Ground-state phase diagram of the hard-core lattice gas on the triangular bilayer

The infinite triangular bilayer consists of the integer points (x, y, z) with z = 0 or 1, with metric R² = x² + xy + y² + z². Each site has an occupation n = 0 or 1, and H = Σ V nᵢnⱼ − Σ μ nᵢ, counting each pair once, with couplings labelled by symmetry class. No two particles may form a pair of class 1, 1′ or 2.

class | R² | example | pairs per site
1 | 1 | (0,0,0) to (1,0,0), Δz = 0 | 3
1′ | 1 | (0,0,0) to (0,0,1), Δz = ±1 | 1/2
2 | 2 | (0,0,0) to (1,0,1) | 3
3 | 3 | (0,0,0) to (1,1,0) | 3
4′ | 4 | (0,0,0) to (1,1,1), Δz = ±1 | 3

Bound the ground-state energy per site, E₀, for all real V₃, V₄′ and μ.

With spatial averages θ = ⟨n⟩ and P = ⟨nᵢnⱼ⟩, the energy per site is E = −μθ + 3V₃P₃ + 3V₄′P₄′. An inequality that holds in every state of a small cluster can be averaged over all the cluster's symmetry images. That makes it a linear constraint on these moments in any configuration, periodic or not. Below, a, b, c, … are the values on a cluster's sites, in order, and brackets give the classes of their pairs.

On the right triangle a (0,0,0), b (1,1,0), c (0,0,1) [ac excluded; ab in class 3; bc in 4′], the integer N = a−b+c has ⟨N⟩ = θ and ⟨N²⟩ = 3θ − 2P₃ − 2P₄′, so N(N−1) ≥ 0 gives L₁ = θ − P₃ − P₄′ ≥ 0.
On the triangle a (0,1,0), b (1,2,0), c (2,0,1) [ab in 3; ac, bc in 4′], (a+b−c)(a+b−c−1) ≥ 0 gives L₂ = θ + P₃ − 2P₄′ ≥ 0.
On a (0,0,0), b (1,0,0), c (0,1,0), d (1,1,0), e (0,0,1), f (1,0,1), g (0,1,1), k (1,1,1) [ab, ac, ae, af, ag, bc, bd, be, bf, bg, bk, cd, ce, cf, cg, ck, df, dg, dk, ef, eg, fg, fk, gk excluded; ad, ek in 3; ak, de in 4′], N = a+b+c+d+e+f+g+k has ⟨N⟩ = 8θ and ⟨N²⟩ = 8θ + 4P₃ + 4P₄′, so (N−1)(N−2) ≥ 0 gives L₃ = 1 − 8θ + 2P₃ + 2P₄′ ≥ 0.
On a (1,−1,0), b (0,0,0), c (1,0,0), d (2,0,0), e (0,1,0), f (1,1,0), g (0,0,1), k (1,0,1), l (2,0,1), m (0,1,1), o (1,1,1), add these lines, whose means follow the arrows:
  a − (b + c + d + e + f + g + k + m + o) → −8θ
  2lm + ae + bf + de + go → 6P₃
  bo + dm + fg − am − 2al → 0, in class 4′
  bd − af → 0, in a further class 4, with R² = 4
  dg − ao → 0, in a further class 5, with R² = 5
Over 34 allowed states the least sum is −1, so L₄ = 1 − 8θ + 6P₃ ≥ 0.
On a (0,0,0), b (1,0,0), c (2,0,0), d (0,1,0), e (1,1,0), f (2,1,0), g (0,2,0), k (1,2,0), l (0,0,1), m (1,0,1), o (2,0,1), p (0,1,1), r (1,1,1), s (2,1,1), t (0,2,1), u (1,2,1), add:
  −(c + g + o + t) − 2(a + e + l + r) → −12θ
  2(ae + bg + cd + ck + fg + lr + mt + op + ou + st) + bf + dk + ms + pu → 24P₃
  2(ar + el) − (bt + cp + cu + do + ft + gm + gs + ko) − 2(bs + du + fm + kp) → −12P₄′
  2(ac + ag + lo + lt) − 2(bk + df + mu + ps) → 0, in class 4
  2(ao + at + cl + gl) − 2(bu + ds + fp + km) → 0, in class 5
Over 113 allowed states the least sum is −2, so L₅ = 1 − 6θ + 12P₃ − 6P₄′ ≥ 0.

These, with the obvious P₃ ≥ 0 and P₄′ ≥ 0, enclose a polytope with 6 vertices. As E is linear, its least value at a vertex bounds E₀ from below.

vertex | k with Lₖ = 0 | θ | P₃ | P₄′ | E
I | 1, 2 | 0 | 0 | 0 | 0
II | 1, 3 | 1/6 | 1/6 | 0 | (3V₃ − μ)/6
III | 3, 4 | 1/8 | 0 | 0 | −μ/8
IV | 1, 2, 3, 4, 5 | 1/6 | 1/18 | 1/9 | (V₃ + 2V₄′ − μ)/6
V | 4, 5 | 1/8 | 0 | 1/24 | (V₄′ − μ)/8
VI | 2, 5 | 1/9 | 0 | 1/18 | (3V₄′ − 2μ)/18

Periodic structures realize these:
I: the empty lattice.
II: particles only at (0,0,1), with periods (1,1,0), (−1,2,0) (6-site cell).
III: particles only at (0,0,1), with periods (2,0,0), (0,2,0) (8-site cell).
IV: particles only where x − y + 3z ≡ 0 mod 6 (12-site cell).
V: particles only where 2x − y + 4z ≡ 0 mod 8 (16-site cell).
VI: particles only at (0,0,0), (2,2,1), with periods (3,0,0), (0,3,0) (18-site cell).

As all 6 are realized, the bound is always exact. A realized vertex is a ground state wherever no adjacent vertex (in brackets) is lower:
I: 3V₃ ≥ μ (II), μ ≤ 0 (III), V₃ + 2V₄′ ≥ μ (IV), 3V₄′ ≥ 2μ (VI).
II: μ ≥ 3V₃ (I), μ ≥ 12V₃ (III), V₄′ ≥ V₃ (IV).
III: μ ≥ 0 (I), 12V₃ ≥ μ (II), 4V₃ + 8V₄′ ≥ μ (IV), V₄′ ≥ 0 (V).
IV: μ ≥ V₃ + 2V₄′ (I), V₃ ≥ V₄′ (II), μ ≥ 4V₃ + 8V₄′ (III), μ ≥ 4V₃ + 5V₄′ (V), μ ≥ 3V₃ + 3V₄′ (VI).
V: V₄′ ≤ 0 (III), 4V₃ + 5V₄′ ≥ μ (IV), 3V₄′ + μ ≥ 0 (VI).
VI: 2μ ≥ 3V₄′ (I), 3V₃ + 3V₄′ ≥ μ (IV), 3V₄′ + μ ≤ 0 (V).

The last table starts from the box in which each moment has its own range, and admits the Lₖ by cluster size. It counts the region's vertices and those that a structure realizes. The searches whose results were kept took 0.2 s, with candidate clusters and inequalities already listed.

inequalities | vertices | realized | relative volume
none | 8 | 1 | 2200
up to 3 sites | 5 | 1 | 305
up to 8 sites | 5 | 4 | 1.03
up to 11 sites | 5 | 4 | 1.01
up to 16 sites | 6 | 6 | 1.00